Weighted clusters for the spin-1/2 XXZ model on the quartz net, Δ = −0.5

Spins 1/2 sit on the infinite quartz net (a chiral four-coordinated net). Its 3D cell has three sites (A1 to A3), and A2(−1,−1,0) is A2 shifted by (−1,−1,0) cells. Each cell's six bonds are equivalent, with J = 1: A1–A2, A1–A2(−1,−1,0), A1–A3(0,0,1), A1–A3(0,−1,1), A2–A3, A2–A3(1,0,0).
H = Σ J (SˣᵢSˣⱼ + SʸᵢSʸⱼ + Δ SᶻᵢSᶻⱼ) counts each bond once, with Δ = −0.5 and ħ = 1. Bound the ground-state energy per site, e.

Bounds are rounded outwards (lower ones down, upper ones up), and a tiny safety margin can shift even round values. Unless stated otherwise, gaps and percentages come from the printed numbers.

Let t be the mean of ⟨SˣSˣ + SʸSʸ⟩ over the bonds and z that of ⟨SᶻSᶻ⟩ over the bonds. Then e = 2t − z. One bond splits by its total Sᶻ, with levels −0.375, 0.625, −0.125. Term by term, e ≥ −2 × 0.375 = −0.7500.

Any state bounds e from above. These repeat a unit along the given cell vectors, perhaps with commuting or disjoint gates on top, so that interval arithmetic can evaluate them on the infinite lattice.
optimized unit | repeated by | e ≤
six unentangled spins | (1,0,0) (0,1,0) (0,0,2) | −0.5 + 10⁻⁶
six spins with 12 commuting gates exp(−iθSᶻSᶻ), one a bond, in local axes | (1,0,0) (0,1,0) (0,0,2) | −0.5102
one 16-site and one 2-site cluster | (2,1,0) (1,2,0) (0,0,2) | −0.5062
one 12-site cluster joined by three 4-site gates | (1,2,0) (1,0,0) (0,0,2) | −0.5100

For Anderson's cluster bound, spread one cell's total couplings, 6 for t and −3 for z, over the matching terms in a cluster, to make an operator W. Averaged over its symmetry copies, ⟨W⟩ = 3e in the ground state, so e ≥ λ/3 for its lowest eigenvalue λ. The weights can be tuned, and other terms added with weights that cancel over equivalent places, since neither changes that average. These are six of 46 clusters tried with tuned weights, each the best trade-off of bound and simplicity in its size range, except V, picked as a weaker contrast:
I, A1 with its four neighbours: A1, A2, A3(0,0,1), A2(−1,−1,0), A3(0,−1,1)
II, A1 with its four neighbours and two further sites: A1, A2(−1,−1,0), A2, A3(0,−1,1), A3(0,0,1), A2(−1,−1,1), A3(0,−1,0)
III, A1 with its four neighbours and four further sites: A1, A2, A3(0,0,1), A2(−1,−1,0), A3(0,−1,1), A1(0,1,0), A1(0,−1,0), A1(1,1,0), A1(−1,−1,0)
IV, a bond with its six neighbours and four further sites: A1, A2, A3, A3(0,0,1), A1(1,1,0), A2(−1,−1,0), A3(1,0,0), A3(0,−1,1), A3(0,−1,0), A3(1,0,1), A1(0,0,−1), A2(0,0,1)
V, an octagon with four of its 16 neighbours: A1, A2, A3(1,0,0), A2(1,0,0), A1(1,0,0), A2(0,−1,0), A1(0,−1,0), A3(0,−1,1), A3(0,−1,0), A3(1,0,1), A1(1,1,0), A2(−1,−1,0)
VI, a hexagon with eight of its twelve neighbours: A1, A2, A3, A2(−1,0,0), A1(0,1,0), A3(0,0,1), A1(−1,0,0), A2(0,1,0), A1(1,1,0), A2(−1,−1,0), A1(0,0,−1), A2(0,0,1), A1(0,1,−1), A2(−1,0,1)

The table has certified lower bounds on e, with the number of free weights in brackets. The gap is from a row's best bound to the best trial state's energy, relative to that energy's magnitude, 0.5102.
cluster | sites | bonds | equal weights | tuned weights | added pair terms | added four-site terms | gap | seconds
I | 5 | 4 | −0.5531 | none free | none free | none free | 8.4% | <0.1
II | 7 | 6 | −0.5571 | −0.5439 (4) | −0.5413 (8) | −0.5413 (21) | 6.1% | 0.3
III | 9 | 8 | −0.5587 | −0.5388 (2) | −0.5359 (4) | −0.5359 (6) | 5.0% | 0.7
IV | 12 | 13 | −0.5425 | −0.5321 (12) | −0.5290 (42) | not run | 3.7% | 3
V | 12 | 14 | −0.5425 | −0.5391 (6) | −0.5341 (18) | not run | 4.7% | 2
VI | 14 | 14 | −0.5377 | −0.5299 (6) | −0.5271 (24) | not run | 3.3% | 10
On VI, tuned weights close 28% of the gap from −0.5377 and added pair terms 10%.

Number the sites of IV from 1 to 12. Each row's terms share its weight evenly.
for | terms | equal weight | mean in a ground state of that W | tuned weight
t | 1–2 | 6/13 | −0.262 | 2.31
t | 1–4, 2–3 | 12/13 | −0.277 | 1.2
t | 1–6, 2–5 | 12/13 | −0.277 | 1.24
t | 1–8, 2–7 | 12/13 | −0.311 | 0.38
t | 3–11, 4–12 | 12/13 | −0.321 | 0.52
t | 5–10, 6–9 | 12/13 | −0.321 | 0.48
t | 9–11, 10–12 | 12/13 | −0.314 | −0.13
z | 1–2 | −3/13 | −0.026 | −1.82
z | 1–4, 2–3 | −6/13 | −0.039 | −0.44
z | 1–6, 2–5 | −6/13 | −0.039 | −0.5
z | 1–8, 2–7 | −6/13 | −0.061 | 0.37
z | 3–11, 4–12 | −6/13 | −0.077 | −0.41
z | 5–10, 6–9 | −6/13 | −0.077 | −0.37
z | 9–11, 10–12 | −6/13 | −0.072 | 0.17
Equal weights let t be −0.321 on 5–10 but −0.262 on the equivalent 1–2. Tuning gives these two terms the weights 0.24 and 2.3, and both means become −0.286 in a mixture of the tuned W's lowest states. For total Sᶻ = 0, 1, 2, 3, 4, W's lowest levels are −1.5961, −1.5850, −1.5507, −1.4878, −1.3819, and no other sector goes below the least of them. With these rounded weights, interval Cholesky factorization proves W ≥ −1.5961, so e ≥ −0.5321.

That optimum still tells apart operators that the lattice makes equivalent. Added terms equalize the sets (a), (b) and (c) in turn, each the best of up to four tried, using eight of the 30 further free weights.
set | added terms | mean just before its turn | weight
(a) | SˣSˣ + SʸSʸ on 1–3, 2–4 | 0.264 | 0.46
(a) | SˣSˣ + SʸSʸ on 1–9, 2–10 | 0.250 | −0.27
(a) | SˣSˣ + SʸSʸ on 1–12, 2–11 | 0.250 | −0.27
(a) | SˣSˣ + SʸSʸ on 5–7, 6–8 | 0.273 | 0.07
(a) | SˣSˣ + SʸSʸ on 5–12, 6–11 | 0.261 | 0.01
(b) | SˣSˣ + SʸSʸ on 1–10, 2–9 | −0.252 | 0.08
(b) | SˣSˣ + SʸSʸ on 3–6, 4–5 | −0.262 | −0.03
(b) | SˣSˣ + SʸSʸ on 7–11, 8–12 | −0.274 | −0.05
(c) | SˣSˣ + SʸSʸ on 1–11, 2–12 | −0.252 | 0.05
(c) | SˣSˣ + SʸSʸ on 3–4 | −0.255 | 0
(c) | SˣSˣ + SʸSʸ on 7–10, 8–9 | −0.272 | −0.05
The 14 earlier weights are now 4.06, 0.99, 0.61, 0.55, −0.02, −0.15, −0.04, −3.57, 0.01, 0.11, 0.2, 0.04, 0.17, 0.04. With this rounding, W ≥ −1.5900, so e ≥ −0.5300, a gain of 0.0021. With unrounded weights, the three steps bring 76%, 16% and 8% of the gain. The table's −0.5290 comes from a separate certificate, with all 42 free weights tuned to seven decimals.

The best lower bound is the table's entry for VI with added pair terms, whose certificate isn't printed. So −0.5271 ≤ e ≤ −0.5102, which is 0.0102 to 0.0271 below the unentangled state's −0.5. Quantum Monte Carlo on 1152 sites at temperature 1/40 gives an uncertified −0.5126 ± 0.0002, 86% of the way from the lower bound to the upper.
uncertified mean | optimum of cluster VI | best trial state | difference × coefficient in e
t | −0.2807 | −0.2653 | 0.0308
z | −0.0343 | −0.0203 | −0.0140
The last column adds up to 0.0168, which differs from cluster VI's gap of 0.0169 owing to rounding.

Retuning cluster IV, without added terms, at other values of Δ gives these bounds, beside its uncertified means:
Δ | e ≥ | t | z
−1.1 | −0.5501 | 0.00 | 0.25
−0.9 | −0.5050 | −0.28 | −0.03
−0.7 | −0.5172 | −0.28 | −0.03
−0.3 | −0.5494 | −0.29 | −0.05
−0.1 | −0.5691 | −0.29 | −0.05
0.3 | −0.6156 | −0.29 | −0.06
Used as a trial state at another Δ, the original ground state has energy e + (2z)(Δ + 0.5), which can't be below that row's bound. Since e ≤ −0.5102, Δ = 0.3 gives z ≥ (−0.6156 + 0.5102)/1.6 ≥ −0.066 and Δ = −0.9 gives z ≤ (−0.5050 + 0.5102)/(−0.8) ≤ −0.006.